Weighted clusters for the transverse-field Ising ferromagnet on a four-coordinated tetragonal net, J = (−0.2, −1, −1), h = 1.5

Spins 1/2 with Pauli matrices X, Y, Z sit on an infinite four-coordinated tetragonal net. Its 3D cell has eight sites (A1 to A8), and A7(0,0,−1) is A7 shifted by (0,0,−1) cells. Each cell's 16 bonds form three symmetry classes:
class 1, J₁ = −0.2: A1–A7, A1–A7(0,0,−1), A2–A3, A2–A3(0,0,−1), A4–A8, A4–A8(0,0,1), A5–A6, A5–A6(0,0,1) (making chains)
class 2, J₂ = −1: A1–A2, A3–A7, A4–A5, A6–A8 (making dimers)
class 3, J₃ = −1: A1–A8(0,−1,0), A2–A4, A3–A5(1,0,0), A6–A7(−1,1,0) (making dimers)
H = Σ J ZᵢZⱼ − h Σ Xᵢ counts each bond once, with h = 1.5. Bound the ground-state energy per site, e.

Bounds are rounded outwards (lower ones down, upper ones up), and a tiny safety margin can shift even round values. Gaps and percentages come from the printed numbers.

Let z₁, z₂, z₃ be the means of ⟨ZZ⟩ over each class and x that of ⟨X⟩ over the sites. Then e = −0.2 z₁ − 0.5 z₂ − 0.5 z₃ − 1.5 x. A site's X term anticommutes with its half of its bonds, of norm 1.2. Their squares add, so e ≥ −√(1.5² + 1.2²) ≥ −1.9210.

Any state bounds e from above. These repeat a unit along the given cell vectors, perhaps with commuting or disjoint gates on top, so that interval arithmetic can evaluate them on the infinite lattice.
optimized unit | repeated by | e ≤
eight unentangled spins | (1,0,0) (0,1,0) (0,0,1) | −1.6687
eight spins with 16 commuting gates exp(−iθSᶻSᶻ), one a bond, in local axes | (1,0,0) (0,1,0) (0,0,1) | −1.6966
one 16-site cluster | (1,1,0) (1,−1,−1) (0,0,1) | −1.6998
one 16-site cluster joined by four 4-site gates | (1,0,0) (0,1,0) (0,0,2) | −1.7011

For Anderson's cluster bound, spread one cell's total couplings, −1.6 for z₁, −4 for z₂, −4 for z₃ and −12 for x, over the matching terms in a cluster, to make an operator W. Averaged over its symmetry copies, ⟨W⟩ = 8e in the ground state, so e ≥ λ/8 for its lowest eigenvalue λ. The weights can be tuned, and other terms added with weights that cancel over equivalent places, since neither changes that average. These are five of 38 clusters tried with tuned weights, each the best trade-off of bound and simplicity in its size range, except IV, picked as a weaker contrast:
I, A1 with its four neighbours and two further sites: A1, A2, A8(0,−1,0), A6(0,−1,0), A4, A7, A7(0,0,−1)
II, a square with four of its eight neighbours: A1, A2, A3, A7, A4, A5(1,0,0), A8(0,−1,0), A6(1,−1,0)
III, a class-2 bond with its six neighbours and two further sites: A1, A2, A4, A8(0,−1,0), A5, A6(0,−1,0), A3, A7, A3(0,0,−1), A7(0,0,−1)
IV, a hexagon with five of its twelve neighbours: A1, A7, A1(0,0,1), A8(0,−1,1), A4(0,−1,0), A8(0,−1,0), A3, A2, A2(0,0,1), A6(0,−1,0), A6(0,−1,1)
V, a class-2 bond with its six neighbours and four further sites: A1, A2, A4, A8(0,−1,0), A5, A6(0,−1,0), A3(−1,0,0), A7(−1,0,0), A3, A7, A3(0,0,−1), A7(0,0,−1)

The table has certified lower bounds on e, with the number of free weights in brackets. The gap is from a row's best bound to the best trial state's energy, relative to that energy's magnitude, 1.7011.
cluster | sites | bonds by class | equal weights | tuned weights | added pair terms | added three-site terms | gap | seconds
I | 7 | 2+2+2 | −1.8331 | −1.7345 (7) | −1.7328 (17) | −1.7327 (45) | 1.9% | 0.4
II | 8 | 2+2+4 | −1.8151 | −1.7320 (1) | none free | none free | 1.8% | 0.1
III | 10 | 4+5+2 | −1.8158 | −1.7230 (5) | −1.7209 (15) | −1.7208 (43) | 1.2% | 3
IV | 11 | 6+5+2 | −1.8240 | −1.7366 (10) | −1.7308 (48) | not run | 1.7% | 6
V | 12 | 4+6+4 | −1.7542 | −1.7190 (8) | −1.7170 (37) | not run | 0.93% | 11
On V, tuned weights close 66% of the gap from −1.7542 and added pair terms 3.8%. The 10 sites of III beat the 11 of IV by 0.01.

Number the sites of V from 1 to 12. Each row's terms share its weight evenly.
for | terms | equal weight | mean in a ground state of that W | tuned weight
z₁ | 1–10, 1–12, 2–9, 2–11 | −1.6 | 0.370 | −1.6
z₂ | 1–2 | −2/3 | 0.566 | −2.3
z₂ | 3–5, 4–6 | −4/3 | 0.477 | −1.43
z₂ | 7–8 | −2/3 | 0.464 | −0.14
z₂ | 9–10, 11–12 | −4/3 | 0.397 | −0.13
z₃ | 1–4, 2–3 | −2 | 0.585 | −3.44
z₃ | 5–7, 6–8 | −2 | 0.546 | −0.56
x | 1, 2 | −2 | 0.666 | −6.55
x | 3, 4 | −2 | 0.737 | −2.96
x | 5, 6 | −2 | 0.758 | −1.16
x | 7, 8 | −2 | 0.762 | −0.45
x | 9, 10, 11, 12 | −4 | 0.871 | −0.88
Equal weights let x be 0.666 on site 1 but 0.871 on the equivalent site 9. Tuning gives these two terms the weights −3.3 and −0.22, and both means become 0.765 in a mixture of the tuned W's lowest states. With these rounded weights, interval Cholesky factorization proves W ≥ −13.7521, so e ≥ −1.7191. The table's −1.7190 comes from a separate certificate, with the weights tuned to seven decimals.

That optimum still tells apart operators that the lattice makes equivalent. Added terms equalize the set below, the best of up to four tried, using three of the 29 further free weights.
added terms | mean beforehand | weight
Y₁Y₂ | −0.203 | −0.08
Y₃Y₅, Y₄Y₆ | −0.211 | −0.16
Y₇Y₈ | −0.204 | 0
Y₉Y₁₀, Y₁₁Y₁₂ | −0.151 | 0.24
The twelve earlier weights are now −1.6, −2.45, −1.68, −0.12, 0.25, −3.46, −0.54, −6.72, −3.13, −1.3, −0.41, −0.44. With this rounding, W ≥ −13.7425, so e ≥ −1.7179, a gain of 0.0012. The table's −1.7170 comes from a separate certificate, with all 37 free weights tuned to seven decimals.

The best lower bound is the table's entry for V with added pair terms, whose certificate isn't printed. So −1.7170 ≤ e ≤ −1.7011, which is 0.0324 to 0.0483 below the unentangled state's −1.6687. Quantum Monte Carlo on 1024 sites at temperature 1/10 gives an uncertified −1.7019 ± 0.0007, 95% of the way from the lower bound to the upper.
uncertified mean | optimum of cluster V | best trial state | difference × coefficient in e
z₁ | 0.3971 | 0.4322 | −0.0070
z₂ | 0.4882 | 0.5376 | −0.0247
z₃ | 0.4941 | 0.5372 | −0.0216
x | 0.7643 | 0.7182 | 0.0692
The last column adds up to 0.0159, which is cluster V's gap.

Retuning cluster III, without added terms, at other values of h gives these bounds, beside its uncertified means:
h | e ≥ | z₁ | z₂ | z₃ | x
0 | −1.2001 | 1.00 | 1.00 | 1.00 | 0.00
0.5 | −1.2526 | 0.95 | 0.96 | 0.96 | 0.21
1 | −1.4169 | 0.79 | 0.80 | 0.81 | 0.46
2 | −2.1475 | 0.17 | 0.30 | 0.31 | 0.90
2.5 | −2.6123 | 0.10 | 0.22 | 0.23 | 0.95
3.5 | −3.5773 | 0.05 | 0.15 | 0.15 | 0.98
Used as a trial state at another h, the original ground state has energy e + (−x)(h − 1.5), which can't be below that row's bound. Since e ≤ −1.7011, h = 2 gives x ≤ (−2.1475 + 1.7011)/(−0.5) ≤ 0.893 and h = 1 gives x ≥ (−1.4169 + 1.7011)/0.5 ≥ 0.568.